Quantum Max Cut on a strip of 11 edge-sharing triangles, with weights

On 13 qubits, hᵢⱼ = (1 − SWAPᵢⱼ)/2 projects on a singlet. Bound the top eigenvalue λ of Σ w hᵢⱼ over the 23 edges:
w = 3 on 2–4, 3–4, 5–6, 8–9, 10–11, 10–12
w = 2 on 2–3, 4–5, 4–6, 5–7, 6–7, 7–8, 7–9, 8–10, 9–10, 11–12
w = 1 on 1–2, 1–3, 3–5, 6–8, 9–11, 11–13, 12–13

Bounds are rounded outwards (lower ones down, upper ones up). Percentages come from the printed bounds, and the share of λ that the matching achieves is rounded down.

Any state's score bounds λ from below. A maximum cut, {1,4,5,8,9,11,12} | {2,3,6,7,10,13}, misses 2–3, 4–5, 6–7, 8–9, 9–11, 11–12, and scores 33/2 as a product state. Singlets on the matching 1–2, 3–4, 5–6, 8–9, 10–12, 11–13 leave 1/4 on the other edges, and score 14 + 31/4 = 21.75.

From above, a star of d edges has Σh ≤ (d+1)/2, so the positive parts of 2⟨h⟩ − 1 form a fractional matching. Its dual, yᵢ + yⱼ ≥ w with y = 2 on {4,10}, 3/2 on {5,6,8,9}, 1 on {2,3,11,12} and 1/2 on {7} (0 elsewhere), gives λ ≤ (45 + 14.5)/2 = 29.75.

Squares of Hermitian operators are nonnegative, and expand by h² = h and {hᵢⱼ, hᵢₖ} = (hᵢⱼ + hᵢₖ − hⱼₖ)/2. Images are under (1 13)(2 12)(3 11)(4 10)(5 9)(6 8).
  (9 − 5h₁,₂ − 4h₂,₃ − 6h₂,₄)² = 81 − 40h₁,₂ − 34h₂,₃ − 45h₂,₄ − 10h₁,₃ − 15h₁,₄ − 12h₃,₄, weight 3, 2 images
  (2 − (h₁,₃ + h₃,₄ + h₃,₅))² = 4 − 2(h₁,₃ + h₃,₄ + h₃,₅) − 0.5(h₁,₄ + h₁,₅ + h₄,₅), weight 46, 2 images
  (8 − 4(h₂,₄ + h₃,₄) − 3(h₄,₅ + h₄,₆))² = 64 − 28(h₂,₄ + h₃,₄) − 22.5(h₄,₅ + h₄,₆) − 8h₂,₃ − 6(h₂,₅ + h₂,₆ + h₃,₅ + h₃,₆) − 4.5h₅,₆, weight 18, 2 images
  (3 − (h₃,₅ + h₄,₅ + h₅,₇) − 2h₅,₆)² = 9 − 3(h₃,₅ + h₄,₅ + h₅,₇) − 5h₅,₆ − 0.5(h₃,₄ + h₃,₇ + h₄,₇) − (h₃,₆ + h₄,₆ + h₆,₇), weight 20, 2 images
  (6 − 2h₄,₆ − 4h₅,₆ − h₆,₇ − 3h₆,₈)² = 36 − 12h₄,₆ − 20h₅,₆ − 6.5h₆,₇ − 16.5h₆,₈ − 4h₄,₅ − h₄,₇ − 3h₄,₈ − 2h₅,₇ − 6h₅,₈ − 1.5h₇,₈, weight 8, 2 images
  (3 − 2(h₁,₂ + h₁,₃ + h₂,₃))² = 9 − 6(h₁,₂ + h₁,₃ + h₂,₃), weight 23, 2 images
  (3 − 2(h₂,₃ + h₂,₄ + h₃,₄))² = 9 − 6(h₂,₃ + h₂,₄ + h₃,₄), weight 23, 2 images
  (3 − 2(h₅,₆ + h₅,₇ + h₆,₇))² = 9 − 6(h₅,₆ + h₅,₇ + h₆,₇), weight 73, 2 images
The weighted sum is ≥ 0, with constant 2×3×81 + 2×46×4 + 2×18×64 + 2×20×9 + 2×8×36 + 2×23×9 + 2×23×9 + 2×73×9 = 6236. Dropping non-edges, each coefficient of −h should reach 260w:
  1–2, 12–13: 3×40 + 23×6 = 258, short by 2 each
  1–3, 11–13: 3×10 + 46×2 + 23×6 = 260
  2–3, 11–12: 3×34 + 18×8 + 2×23×6 = 522
  2–4, 10–12: 3×45 + 18×28 + 23×6 = 777, short by 3 each
  3–4, 10–11: 3×12 + 46×2 + 18×28 + 20×0.5 + 23×6 = 780
  3–5, 9–11: 46×2 + 18×6 + 20×3 = 260
  4–5, 9–10: 46×0.5 + 18×22.5 + 20×3 + 8×4 = 520
  4–6, 8–10: 18×22.5 + 20×1 + 8×12 = 521
  5–6, 8–9: 18×4.5 + 20×5 + 8×20 + 73×6 = 779, short by 1 each
  5–7, 7–9: 20×3 + 8×2 + 73×6 = 514, short by 6 each
  6–7, 7–8: 20×1 + 8×6.5 + 8×1.5 + 73×6 = 522
  6–8: 2×8×16.5 = 264
Since h ≤ 1, λ ≤ (6236 + 24)/260 < 24.0770.

Diagonalization certifies 22.9463 ≤ λ ≤ 22.9464. Measured from the lower end, the stars are 30% off and these squares 4.9%. At level k of a hierarchy, a semidefinite program finds the best sum of squares of degree-k polynomials in Paulis or swaps:
  Pauli level 1 (42 moments): λ ≤ 29.4249, 28% off
  swap level 1 (1137 moments, 0.5 s): λ ≤ 23.2052, 1.1% off
  Pauli level 2 (1137 moments, 1 s): λ ≤ 23.0477, 0.44% off

Uncertified ⟨h⟩ at swap level 1 (in brackets, the top eigenstate), for one edge of each symmetry class: 0.70 (0.74) on 1–2, 0.70 (0.71) on 1–3, 0.09 (0.03) on 2–3, 0.74 (0.75) on 2–4, 0.65 (0.71) on 3–4, 0.51 (0.42) on 3–5, 0.23 (0.18) on 4–5, 0.44 (0.35) on 4–6, 0.75 (0.94) on 5–6, 0.47 (0.29) on 5–7, 0.27 (0.25) on 6–7, 0.57 (0.33) on 6–8. The relaxation puts 24.166 on the 78 pairs within {1…13}, where a total spin ≥ 1/2 allows (13 − 1)(13 + 3)/8 = 24. That constraint alone gives 23.1942, closing 4% of the gap.

By the printed squares alone, the matching achieves 21.75/24.0770 ≥ 90.3% of λ.